The order of 2 forms of C₂H₃NO₂, by two-sided energy bounds

A. Nitroethylene, C₂H₃NO₂, is the planar all-trans zigzag CH₂–CH(NO₂), numbered 1 to 2 in that order, with N3(O4, O5) on C2. Its chain bonds lie in the yz plane at ±30° to +y, with the even atoms towards +z, and all its angles are 120°, with the zigzag continued by the NO₂ on C2. It has C1–C2 = 1.33, C2–N3 = 1.45, N3–O4 = 1.23 and C–H = 1.09 Å. Its state is the lowest ¹A′ in Cs, from π₁² π₂² π₃².
B. Diformamide, C₂H₃NO₂, is the planar all-trans zigzag O–CH–NH–CH–O, numbered 1 to 5 in that order. Its chain bonds lie in the yz plane at ±30° to +y, with the even atoms towards +z, and all its angles are 120°. Its bonds, and their symmetric copies, are O1–C2 = 1.21, C2–N3 = 1.39, C–H = 1.09 and N–H = 1.01 Å. Its state is the lowest ¹A₁ in C₂v, from π₁² π₂² π₃².

At each geometry Ĥ is the Coulomb Hamiltonian of 6 π electrons (32 more are frozen) in 5 orbitals: the highest occupied π orbitals of restricted Hartree–Fock in cc-pVDZ, and the virtual combinations that complete the STO-3G π space by largest overlap. Its rounded integrals define a finite-basis problem, not the continuum one. Bound the energy differences, in mEh, from k Lanczos steps on each Hartree–Fock (HF) determinant. Bounds are rounded outwards. Widths are taken from the printed bounds; other table entries, intermediate steps and diagnostics use unrounded values.

As exceptions, Ritz differences, bounds on differences and percentages based on them come from bounds that are already rounded. The percentage after “at least” is rounded down.

Count each spectrum from its own HF energy (−281.519 Eh for A), so that the first Lanczos element is a₁ = 0. Later diagonal elements are a_k, and off-diagonal ones b_k. β is the second level rounded down, proved by an untimed Cholesky factorization of the whole matrix with its lowest state lifted. Percentages are the largest uncertified weights of excitations.
form | HF energy | states | second level | β | largest part of b₁² | b₁ | a₂ | b₂
A | 0 | 50 | 39% π₂ → π₄ | 231 | 22% π₂² → π₄² | 239.16 | 889.29 | 345.42
B | −168.76908 | 28 | 61% π₃ → π₅ | 397 | 23% π₁ π₂ → π₄ π₅ | 219.36 | 987.58 | 316.47

The lowest Ritz value U is an upper bound, and Temple's U − σ²/(β − U) a lower one. Lehmann's, the best from the same moments, is the lowest level after adding the diagonal element that makes β an eigenvalue. Take k = 2. For B, U = 987.58/2 − √(987.58²/4 + 219.36²) ≈ −46.53, with the residual σ = 316.47×46.53/√(219.36² + 46.53²) = 65.67, so Temple gives −46.53 − 65.67²/443.53 ≈ −56.3. Lehmann's extra element is 397 + 316.47²/(987.58 − 397 + 219.36²/397) = 537.7, which gives −55.1. For A, U = 889.29/2 − √(889.29²/4 + 239.16²) ≈ −60.24, with the residual σ = 345.42×60.24/√(239.16² + 60.24²) = 84.37, so Temple gives −60.24 − 84.37²/291.24 ≈ −84.7. Lehmann's extra element is 231 + 345.42²/(889.29 − 231 + 239.16²/231) = 362.7, which gives −81.5.

To enclose the difference between A and B (uncertified, 150.2), start from that of the HF energies, add a bound on the first one's correlation energy, and subtract the opposite bound on the second's. The correlation energies shown use Lehmann's bound:
k | ms | correlation, B | correlation, A | Ritz difference (no bound) | Temple | Lehmann | width/difference
1 | 0.3 | [−121.3, 0] | [−247.7, 0] | 168.8 | [−79.0, 290.1] | [−79.0, 290.1] | 2.5
2 | 0.5 | [−55.1, −46.5] | [−81.5, −60.2] | 155.1 | [130.5, 164.9] | [133.7, 163.7] | 0.20
3 | 0.6 | [−51.0, −49.4] | [−71.1, −66.6] | 151.57 | [145.1, 153.7] | [147.0, 153.2] | 0.041
4 | 0.8 | [−50.66, −50.40] | [−69.55, −68.67] | 150.50 | [149.10, 150.95] | [149.61, 150.76] | 0.0077
6 | 1 | [−50.573, −50.569] | [−69.213, −69.154] | 150.18 | [150.087, 150.190] | [150.125, 150.189] | 0.00043

Against the uncertified −50.572 and −69.182, the printed upper bounds at k = 4 are off by 0.172 and 0.512, which cancel to 0.34 in their difference. In the enclosure they add, along with Lehmann's 0.088 and 0.368, to 1.14 before its own rounding. The first row to prove that A lies above B is k = 2. Correlation within this space lowers the difference by at least 11%.

form | largest weights (uncertified) | correlation, k = 6 | above B | kJ/mol | CCSD(T), kJ/mol
A | 91% RHF and 2.7% π₂² → π₄² | [−69.213, −69.154] | [150.125, 150.189] | [394.15, 394.33] | 351.1
B | 94% RHF and 1.3% π₂ π₃ → π₄ π₅ | [−50.573, −50.569] | 0 | 0 | 0

The last column, uncertified, correlates the valence electrons in all of cc-pVDZ. It puts A 11% below the middle of its interval, an effect of the small space that the bounds do not cover.